Bi³⁴⁺ with a weaker or stronger exclusion principle

Bi³⁴⁺ (indium-like bismuth) has 49 electrons and a fixed nucleus, with H = Σᵢ(−½∇ᵢ² − 83/rᵢ) + W (continuum, nonrelativistic, atomic units), where W sums 1/rᵢⱼ over 1176 pairs. Suppose that the electrons were fermions with g spin states: g = 2 is the real case, and g = 49 has the same lowest energy as bosons. Bound the lowest energy E(g) for g = 1, 2, 3, 4, 12 and 49.

Bounds on energies and on their ratios are rounded outwards (lower ones down, upper ones up). Gaps and percentages come from the printed numbers.

Without W, shell n holds gn² particles at −3444.5/n²:

g | shell populations | Σ 1/(2n²) | E(g) ≥
1 | 1, 4, 9, 16, 19 | 119/50 | −16396
2 | 2, 8, 18, 21 | 117/32 | −25188
3 | 3, 12, 27, 7 | 151/32 | −32508
4 | 4, 16, 29 | 101/18 | −38655
12 | 12, 37 | 85/8 | −73196
49 | 49 | 49/2 | −168781

Smearing the 49 electrons to Gaussians of width s lowers their repulsion, and their difference from a screening charge (charges q shaped like exp(−r²/a²)) has a positive Coulomb energy. Dropping that square gives Onsager's inequality W ≥ Σᵢu(rᵢ) − D, with u(r) = maxₛ[Σq erf(r/√(a² + s²))/r − 1/(√(2π)s)] and D = ΣΣqq′/√(π(a² + a′²)). That leaves independent electrons, whose lowest levels we add up. This holds for every g, with g(2l + 1) places in each level of −½∇² − 83/r + u.

For g = 1, (q, a) = (1.7, 0.028), (5.8, 0.079), (15.6, 0.2), (25.8, 0.49) gives D ≤ 3293.28 and, per electron, the lower bounds 1s −3188.73, 2s −645.48, 2p³ −636.86, 3s −215.72, 3p³ −210.56, 3d⁵ −200.34, 4s −90.44, 4p³ −87.53, 4d⁵ −81.85, 4f⁷ −73.77, 5s −45.90, 5p³ −44.34, 5d⁵ −41.34, 5f⁷ −37.18, 5g³ −32.20, so E(1) ≥ −9615.04 − 3293.28 ≥ −12909. Hartree–Fock for 1s 2s 2p³ 3s 3p³ 3d⁵ 4s 4p³ 4d⁵ 4f⁷ 5s 5p³ 5d⁵ 5f⁷ 5g³ gives E(1) ≤ −12767.

For g = 2, (q, a) = (1.6, 0.017), (5.5, 0.049), (15.5, 0.12), (26.2, 0.32) gives D ≤ 5116.03 (the unrounded sum of self-energies near 60.1, 246, 799, 856 and cross terms near 191, 231, 148, 742, 502, 1341) and, per electron, the lower bounds 1s² −3054.61, 2s² −562.28, 2p⁶ −545.34, 3s² −173.40, 3p⁶ −165.09, 3d¹⁰ −149.17, 4s² −72.29, 4p⁶ −68.49, 4d¹⁰ −61.44, 4f³ −52.26, so E(2) ≥ −14661.56 − 5116.03 ≥ −19778. Hartree–Fock for [Kr] 4d¹⁰ 4f³ gives E(2) ≤ −19479.

For g = 3, (q, a) = (2.3, 0.015), (8.8, 0.05), (25, 0.14), (12.9, 0.33) gives D ≤ 6809.21 and, per electron, the lower bounds 1s³ −2944.99, 2s³ −502.12, 2p⁹ −478.41, 3s³ −147.88, 3p⁹ −137.57, 3d¹⁵ −118.18, 4s³ −64.53, 4p⁴ −60.41, so E(3) ≥ −18536.72 − 6809.21 ≥ −25346. Hartree–Fock for 1s³ 2s³ 2p⁹ 3s³ 3p⁹ 3d¹⁵ 4s³ 4p⁴ gives E(3) ≤ −24902.

For g = 4, (q, a) = (2.9, 0.014), (11.6, 0.049), (16.2, 0.13), (18.3, 0.21) gives D ≤ 8203.11 and, per electron, the lower bounds 1s⁴ −2856.74, 2s⁴ −462.26, 2p¹² −432.72, 3s⁴ −133.14, 3p¹² −121.85, 3d¹³ −101.59, so E(4) ≥ −21784.07 − 8203.11 ≥ −29988. Hartree–Fock for 1s⁴ 2s⁴ 2p¹² 3s⁴ 3p¹² 3d¹³ gives E(4) ≤ −29419.

For g = 12, (q, a) = (2.9, 0.0087), (7.6, 0.018), (19.4, 0.059), (18.9, 0.099) gives D ≤ 16478.63 and, per electron, the lower bounds 1s¹² −2415.95, 2s¹² −313.81, 2p²⁵ −262.55, so E(12) ≥ −39320.87 − 16478.63 ≥ −55800. Hartree–Fock for 1s¹² 2s¹² 2p²⁵ gives E(12) ≤ −54447.

For g = 49, (q, a) = (5.6, 0.0075), (25.5, 0.016), (17.8, 0.032) gives D ≤ 48687.88 (the unrounded sum of self-energies near 1668, 16213, 3950 and cross terms near 9119, 3422, 14316) and, per electron, the lower bounds 1s⁴⁹ −1419.93, so E(49) ≥ −69576.57 − 48687.88 ≥ −118265. Hartree–Fock for 1s⁴⁹ gives E(49) ≤ −114087. By hand, 49 copies of exp(−ζr) with ζ = 83 − 5 × 48/16 = 68 give −49ζ²/2 ≤ −113288.

Each gap, split by evaluating the steps in the determinant, against its exchange and self-interaction energy X (uncertified):

g | gap | gap/upper bound's size | smearing loss | dropped square | the rest | X | gap/X
1 | 142 | 1.1% | 52 | 88 | 2 | 252 | 0.56
2 | 299 | 1.5% | 132 | 165 | 2 | 316 | 0.95
3 | 444 | 1.8% | 199 | 242 | 3 | 365 | 1.2
4 | 569 | 1.9% | 256 | 309 | 4 | 404 | 1.4
12 | 1353 | 2.5% | 586 | 758 | 9 | 586 | 2.3
49 | 4178 | 3.7% | 1657 | 2488 | 33 | 1007 | 4.1

Thomas–Fermi theory would make E proportional to g^(2/3), which ratios of the bounds can test.

g | (g/2)^(2/3) | E(g)/E(2), certified | that scaling is
1 | 0.630 | 0.645 to 0.663 | too small
3 | 1.310 | 1.259 to 1.302 | too large
4 | 1.587 | 1.487 to 1.540 | too large
12 | 3.302 | 2.752 to 2.865 | too large
49 | 8.435 | 5.768 to 6.072 | too large

So the exclusion principle costs Bi³⁴⁺ between 94309 and 98786 hartree.